Ground-state positivity for the XYZ model on an open chain of four sites

Each site has a spin ½ with Pauli matrices X, Y, Z, and a string is a product of these. Without a trial state, bound ⟨O⟩ from below in every ground state, for
  (a) H = −2X₁X₂ − 2X₂X₃ − 2X₃X₄ − 3Y₁Y₂ − 3Y₂Y₃ − 3Y₃Y₄ + 4Z₁Z₂ + 4Z₂Z₃ + 4Z₃Z₄
    O = −Z₃Z₄
  (b) H = −X₁X₂ − X₂X₃ − X₃X₄ − 3Y₁Y₂ − Y₂Y₃ − 3Y₃Y₄ + 3Z₁Z₂ + Z₂Z₃ + 3Z₃Z₄
    O = −Z₃Z₄

Lower bounds are rounded down. Percentages come from the rounded numbers as printed.

(a) No operator A can lower a ground state's energy E₀, so ⟨A†[H, A]⟩ = ⟨A†(H − E₀)A⟩ ≥ 0. Write Re for the Hermitian part. Squares have nonnegative means in any state. Take
  A₁ = 3X₄ − 3iZ₃Y₄ + X₃ − iY₃Z₄
    [H, A₁] = 12X₂Y₃Y₄ − 4X₂Z₃Z₄ − 26X₃ + 26iY₃Z₄ − 30X₄ + 30iZ₃Y₄ − 18Y₂X₃Y₄ + 6iY₂Z₃ + 8iZ₂Y₃ − 8Z₂X₃Z₄
    Re(A₁†[H, A₁]) = −232 − 216X₃X₄ + 216Y₃Y₄ − 232Z₃Z₄ − 16Z₂Z₃ − 16Z₂Z₄ + 40X₂X₃ + 60Y₂Y₃ + 24X₂X₄ − 36Y₂Y₄
  A₂ = 4Y₄ + 3iZ₃X₄ + iX₃Z₄ + Y₃
    [H, A₂] = −12X₂Y₃X₄ − 4iX₂Z₃ − 24iX₃Z₄ − 20Y₃ − 28Y₄ − 36iZ₃X₄ + 18Y₂X₃X₄ − 6Y₂Z₃Z₄ − 8Z₂Y₃Z₄ − 8iZ₂X₃
    Re(A₂†[H, A₂]) = −264 + 40X₂X₃ − 24X₂X₄ + 220X₃X₄ − 216Y₃Y₄ − 272Z₃Z₄ + 60Y₂Y₃ + 36Y₂Y₄ − 16Z₂Z₃ − 16Z₂Z₄
  A₃ = 3Z₃Z₄ + 6Y₂Y₃ + 2Z₂Z₃ + 6iY₂X₃Z₄
    A₃†A₃ = 85 + 12Z₂Z₄ − 36Y₂Y₃ − 24X₂X₃ + 72Z₃Z₄
Let W = Re(A₁†[H, A₁]) + Re(A₂†[H, A₂]) + 3A₃†A₃, and compare it with O term by term:
operator | coefficient in W | in 288·O
Z₃Z₄ | −232 − 272 + 3·72 = −288 | −288
X₃X₄ | −216 + 220 = 4 | 0
Y₃Y₄ | 216 − 216 = 0 | 0
Z₂Z₃ | −16 − 16 = −32 | 0
Z₂Z₄ | −16 − 16 + 3·12 = 4 | 0
X₂X₃ | 40 + 40 + 3·(−24) = 8 | 0
Y₂Y₃ | 60 + 60 + 3·(−36) = 12 | 0
X₂X₄ | 24 − 24 = 0 | 0
Y₂Y₄ | −36 + 36 = 0 | 0
1 | −232 − 264 + 3·85 = −241 | 0
So 288·O = W + 241 − 4X₃X₄ + 32Z₂Z₃ − 4Z₂Z₄ − 8X₂X₃ − 12Y₂Y₃. As ⟨W⟩ ≥ 0 and no string's mean exceeds 1 in size, ⟨O⟩ ≥ (241 − 4 − 32 − 4 − 8 − 12)/288 = 181/288 ≥ 0.6284.

Numerically (uncertified) the mean is 0.935, of which the bound proves 67%.

(b) Take
  A₁ = 2X₄ − 2iZ₃Y₄ + X₃ − iY₃Z₄
    [H, A₁] = 4X₂Y₃Y₄ − 2X₂Z₃Z₄ − 18X₃ + 18iY₃Z₄ − 18X₄ + 18iZ₃Y₄ − 4Y₂X₃Y₄ + 2iY₂Z₃ + 2iZ₂Y₃ − 2Z₂X₃Z₄
    Re(A₁†[H, A₁]) = −108 − 108X₃X₄ + 108Y₃Y₄ − 108Z₃Z₄ − 4Z₂Z₃ − 4Z₂Z₄ + 10X₂X₃ + 10Y₂Y₃ + 8X₂X₄ − 8Y₂Y₄
  A₂ = 7Y₄ + 6iZ₃X₄ + iX₃Z₄ + Y₃
    [H, A₂] = −12X₂Y₃X₄ − 2iX₂Z₃ − 20iX₃Z₄ − 18Y₃ − 38Y₄ − 44iZ₃X₄ + 12Y₂X₃X₄ − 2Y₂Z₃Z₄ − 2Z₂Y₃Z₄ − 2iZ₂X₃
    Re(A₂†[H, A₂]) = −568 + 74X₂X₃ − 24X₂X₄ + 330X₃X₄ − 328Y₃Y₄ − 574Z₃Z₄ + 74Y₂Y₃ + 24Y₂Y₄ − 4Z₂Z₃ − 4Z₂Z₄
  A₃ = Y₂Y₃ + 4Z₂Z₃ + iX₂Y₃Z₄ + 4Z₂Z₄
    A₃†A₃ = 34 − 8X₂X₃ + 2Z₂Z₄ + 32Z₃Z₄ − 8Y₂Y₃
Let W = 3Re(A₁†[H, A₁]) + Re(A₂†[H, A₂]) + 13A₃†A₃:
operator | in W | in 482·O
Z₃Z₄ | 3·(−108) − 574 + 13·32 = −482 | −482
X₃X₄ | 3·(−108) + 330 = 6 | 0
Y₃Y₄ | 3·108 − 328 = −4 | 0
Z₂Z₃ | 3·(−4) − 4 = −16 | 0
Z₂Z₄ | 3·(−4) − 4 + 13·2 = 10 | 0
X₂X₃ | 3·10 + 74 + 13·(−8) = 0 | 0
Y₂Y₃ | 3·10 + 74 + 13·(−8) = 0 | 0
X₂X₄ | 3·8 − 24 = 0 | 0
Y₂Y₄ | 3·(−8) + 24 = 0 | 0
1 | 3·(−108) − 568 + 13·34 = −450 | 0
So 482·O = W + 450 − 6X₃X₄ + 4Y₃Y₄ + 16Z₂Z₃ − 10Z₂Z₄. Thus ⟨O⟩ ≥ (450 − 6 − 4 − 16 − 10)/482 = 207/241 ≥ 0.8589.

Numerically the mean is 0.986, of which the bound proves 87%.